Critical couplings of the well 1/(1 + r⁸), from Birman–Schwinger traces

In the continuum in three dimensions, H = −∇² − g v(r) (ħ = 1, mass ½), with v(r) = 1/(1 + r⁸). Bound states with ℓ = 0 appear at couplings g₁ < g₂ < …. Bound the first two from the sums Tₙ = Σⱼ gⱼ⁻ⁿ, then repeat for ℓ = 1 and for ℓ = 2.

Bounds are rounded outwards (lower ones down, upper ones up). Percentages come from the printed numbers.

At zero energy the radial function is f, with f″ + 2f′/r = −g v f and f(0) = 1. It decays when the Jost function D(g) = f(∞) vanishes. Expanding f = Σ(−g)ⁿfₙ gives f₀ = 1 and fₙ₊₁(r) = ∫₀^r s v(s) [1 − s/r] fₙ(s) ds, and these nested integrals were enclosed with piecewise Taylor polynomials in 1.6 s. With D = Σ(−g)ⁿdₙ:

d₁ = ∫ r v dr ≈ 0.5553604
d₂ ≈ 0.05849305, d₃ ≈ 0.002611247, d₄ ≈ 0.00006461981, d₅ ≈ 1.017826×10⁻⁶

Decimals are shown rounded, and later steps use unrounded values. D is the determinant Π(1 − g/gⱼ) of a positive kernel, so T₁ = d₁, T₂ = d₁T₁ − 2d₂, and so on by Newton's identities:

T₂ ≈ 0.308425138 − 0.116986105 ≈ 0.19143903
T₃ ≈ 0.1063176517 − 0.0324847230 + 0.0078337397 ≈ 0.081666668
T₄ ≈ 0.0453544310 − 0.0111978534 + 0.0014501829 − 0.0002584792 ≈ 0.035348281
T₅ ≈ 0.015323198

Positivity means Tₙ^(−1/n) < g₁ < Tₙ₋₁/Tₙ. By Bonferroni's inequalities, the first zero of D cut off at order n is a lower bound for odd n and an upper one for even n. A validated node count gives 2.30638854 < g₁ < 2.30638855, and brackets give each printed bound's relative error, from the middle of that interval.

n | Tₙ^(−1/n) | Tₙ₋₁/Tₙ | zero at order n
1 | 1.80 (22%) | none | 1.80 (22%)
2 | 2.285 (0.93%) | 2.91 (26%) | 2.42 (4.9%)
3 | 2.3048 (0.069%) | 2.345 (1.7%) | 2.3010 (0.23%)
4 | 2.30625 (0.0060%) | 2.3104 (0.17%) | 2.30659 (0.0087%)
5 | 2.306376 (0.00054%) | 2.30685 (0.020%) | 2.3063834 (0.00022%)

Four traces also define a 2×2 Ritz problem, (T₁ − gT₂)(T₃ − gT₄) = (T₂ − gT₃)², or g² − 40.95296g + 89.19960 = 0. Its roots G₁ ≈ 2.3082 and G₂ ≈ 38.645 give g₁ ≤ 2.3082, 2.2 times closer than T₃/T₄, and g₂ ≤ 38.7. Taking G₂⁻⁴ ≈ 4.48×10⁻⁷ out of T₄ raises that trace's bound from 2.306258 to g₁ ≥ 2.306265, which removes 5.4% of its error. Taking G₁⁻² ≈ 0.18770 out of T₂ gives g₂ ≥ 16.3, which is 14% below the node count's g₂ ≈ 18.930.

For ℓ = 1, the kernel is [1 − (s/r)³]/3:
d₁ = ∫ r v dr/3 ≈ 0.1851201
d₂ ≈ 0.01133033, d₃ ≈ 0.0003486325, d₄ ≈ 6.481487×10⁻⁶
T₂ ≈ 0.03426946 − 0.02266066 ≈ 0.01160880
T₃ ≈ 0.002149022 − 0.002097472 + 0.001045897 ≈ 0.001097447
T₄ ≈ 0.0002031595 − 0.0001315315 + 0.00006453889 − 0.00002592595 ≈ 0.0001102409
Then g² − 101.7286g + 907.4031 = 0, so 9.759 ≤ g₁ ≤ 9.88 and, from T₂, 27.0 ≤ g₂ ≤ 91.9.

For ℓ = 2, the kernel is [1 − (s/r)⁵]/5:
d₁ = ∫ r v dr/5 ≈ 0.1110721
d₂ ≈ 0.004761296, d₃ ≈ 0.0001111605, d₄ ≈ 1.647884×10⁻⁶
T₂ ≈ 0.0123370055 − 0.0095225913 ≈ 0.002814414
T₃ ≈ 0.00031260282 − 0.00052884698 + 0.00033348161 ≈ 0.0001172375
T₄ ≈ 0.0000130218070 − 0.0000134002581 + 0.0000123468314 − 6.5915366×10⁻⁶ ≈ 5.376844×10⁻⁶
Then g² − 192.5459g + 3674.866 = 0, so 20.76 ≤ g₁ ≤ 21.49 and, from T₃, 39.3 ≤ g₂ ≤ 172.

In these two cases node counts give g₁ ≈ 9.7750 and 20.888, and g₂ ≈ 34.988 and 54.627, so g₂/g₁ goes from 8.21 to 3.58 and 2.62. Bargmann's 1/T₁ now falls short of g₁ by 45% and 57%, and T₂^(−1/2) by 5.1% and 9.8%. These intervals don't order the second ℓ = 0 level and the first ℓ = 2 level, which the node count puts at g ≈ 18.930 and 20.888.